Bounds on ground-state correlations in the Kondo lattice model on the strained honeycomb lattice at n = 1

Spin-½ electrons move on an infinite two-dimensional lattice with sites A and B in each cell. Each site i also has a localized spin ½, labelled i′. Each cell's bonds, with the far end's cell offset in brackets, are of two types:
  α (zigzag chains): B–A(1,0), B–A(0,1), with t = 1
  β (between chains): A–B, with t = 1.5
Each site has three bonds.

  H = −Σ_bonds t T_ij + Σ_sites J_K S_i·S_i′,

with T_ij = Σ_σ (c†_iσ c_jσ + h.c.), q_i = n_i − 1 and S_i the spin at i. Here J_K = 0.5. There is n = 1 electron per site, and e is the ground-state energy per site. What can be proved about ⟨S(A00)·S(A00′)⟩ and ⟨T(A00,B00)⟩ and about other local means, in any ground state averaged over the translations and point symmetries of H? Sites are named by position, so B10 is site B of cell (1,0).

Bounds and proved ranges are rounded outwards (lower ends down, upper ends up). Percentages and ratios come from the printed numbers.

Averaging also over spin rotations and the particle–hole symmetry changes none of the means bounded here. The state's expectation values (moments) have the given density, and obey four more kinds of constraint. Minimizing and maximizing a mean over all symmetric moments that do so is a semidefinite program, whose dual certifies the range.

Positivity: ⟨O†O⟩ ≥ 0 for every O on one bond, and for all linear combinations of the following. Operators are taken from windows: those of radius 0 to 2, counted in bonds, around the sites B00 A01 hold 2, 6 and 14 sites. The largest supplies c_i; {b_i, S_i′ c_i}. That of radius 1 supplies S_i; {n_i, n_i², S_i S_i′}; c_i c_i; c†_i c_j; c_i c_j; q_i c_j; S_i c_j; c†_i c_j c_j; S_i S_j. Here a pair i, j is a bond; b_iσ = (2n_i,−σ − 1)c_iσ. Adjoints and all spin components are included, and an index may be primed. These involve 820 moments and give e ≥ −1.9704.

Energy: a ground state lies below every trial state. Uncorrelated sites, filled at random so as to minimize just the on-site terms, have energy −0.375. A Fermi sea among frozen local spins (hardly any net spin) gives e ≤ −1.8865. Separate strips holding 13/15 of the bonds, in matrix-product states of bond dimension 50, give e ≤ −1.7773. So the moments' energy is held below −1.8865.

Stationarity: ⟨[H, O]⟩ = 0 for every number-conserving O. A search among O of low degree gave 19 independent equations with no new moments, raising the bound to −1.9702.

Stability: the state is a ground state of H − μN for some chemical potential μ, so ⟨O†[H − μN, O]⟩ ≥ 0. This is imposed for linear combinations of one-site operators from the window of radius 1. Particle–hole symmetry allows μ = 0, so they may add or remove particles. For Hermitian O it is the sum rule ⟨[O, [H, O]]⟩ ≥ 0:
  O = q(A10) gives 1.5⟨T(A10,B10)⟩ + 2⟨T(B00,A10)⟩ ≥ 0;
  O = Sᶻ(A10) gives −(1/3)⟨S(A10)·S(A10′)⟩ + 0.375⟨T(A10,B10)⟩ + 0.5⟨T(B00,A10)⟩ ≥ 0.

The table has the proved ranges as constraints are added, and then as some are weakened again.
constraints | ⟨S(A00)·S(A00′)⟩ | ⟨T(A00,B00)⟩ | seconds
single bonds and energy | −0.617 to 0.220 | −0.170 to 2.000 | 0.1
positivity and energy | −0.242 to 0.072 | 0.940 to 1.771 | 3
+ stationarity | −0.182 to 0.040 | 1.062 to 1.608 | 3
+ stability | −0.181 to −0.020 | 1.065 to 1.608 | 3
no energy ceiling | −0.288 to −0.018 | 0.608 to 1.862 | 4
no energy ceiling and no stability | −0.565 to 0.250 | −1.868 to 1.868 | 2
For ⟨S(A00)·S(A00′)⟩, stationarity narrows the range by 29%, and stability then narrows it by 27%. With no ceiling it is 1.7 times as wide, and there stability cuts 67% of the range. For ⟨T(A00,B00)⟩, stationarity narrows the range by 34%. With no ceiling it is 2.3 times as wide, and there stability cuts 66% of the range.

With all constraints, and P_ij = c†_i↑ c†_i↓ c_j↓ c_j↑ + h.c., the proved ranges are these, beside uncertified values.
mean | bonds apart | proved range | best trial state
⟨q(A00)²⟩ | 0 | 0.418 to 0.560 | 0.496
⟨T(A00,B00)⟩ | 1 | 1.065 to 1.608 | 1.387
⟨T(B00,A01)⟩ | 1 | 0.637 to 1.054 | 0.835
⟨S(A00)·S(A00′)⟩ | 0 | −0.181 to −0.020 | −0.023
⟨S(B00′)·S(A01′)⟩ | 1 | −0.500 to 0.250 | −0.250
⟨S(B00)·S(A01)⟩ | 1 | −0.160 to 0.016 | −0.067
⟨S(A00)·S(B00)⟩ | 1 | −0.282 to −0.079 | −0.183
⟨S(A00′)·S(B00′)⟩ | 1 | −0.747 to 0.250 | −0.250
⟨S(A00′)·S(A01′)⟩ | 2 | −0.748 to 0.250 | 0.250
⟨S(A01′)·S(A10′)⟩ | 2 | −0.749 to 0.250 | 0.250
⟨S(A01)·S(A10)⟩ | 2 | −0.185 to 0.185 | 0.002
⟨S(A00)·S(A01)⟩ | 2 | −0.132 to 0.145 | 0.002
⟨q(A00) q(B00)⟩ | 1 | −0.391 to −0.057 | −0.241
⟨q(B00) q(A01)⟩ | 1 | −0.263 to 0.084 | −0.087
⟨q(A00) q(A01)⟩ | 2 | −0.187 to 0.197 | −0.0003
⟨P(B00,A01)⟩ | 1 | −0.059 to 0.221 | 0.087

The sign of the spin correlation is antiferromagnetic for ⟨S(A00)·S(A00′)⟩ and ⟨S(A00)·S(B00)⟩, and left open for ⟨S(B00′)·S(A01′)⟩, ⟨S(B00)·S(A01)⟩, ⟨S(A00′)·S(B00′)⟩, ⟨S(A00′)·S(A01′)⟩, ⟨S(A01′)·S(A10′)⟩, ⟨S(A01)·S(A10)⟩ and ⟨S(A00)·S(A01)⟩. The ranges prove, for instance, ⟨T(A00,B00)⟩ > ⟨T(B00,A01)⟩. The energy itself is known to 5.5% of the 1.5115 gained over the uncorrelated sites: −1.9702 ≤ e ≤ −1.8865.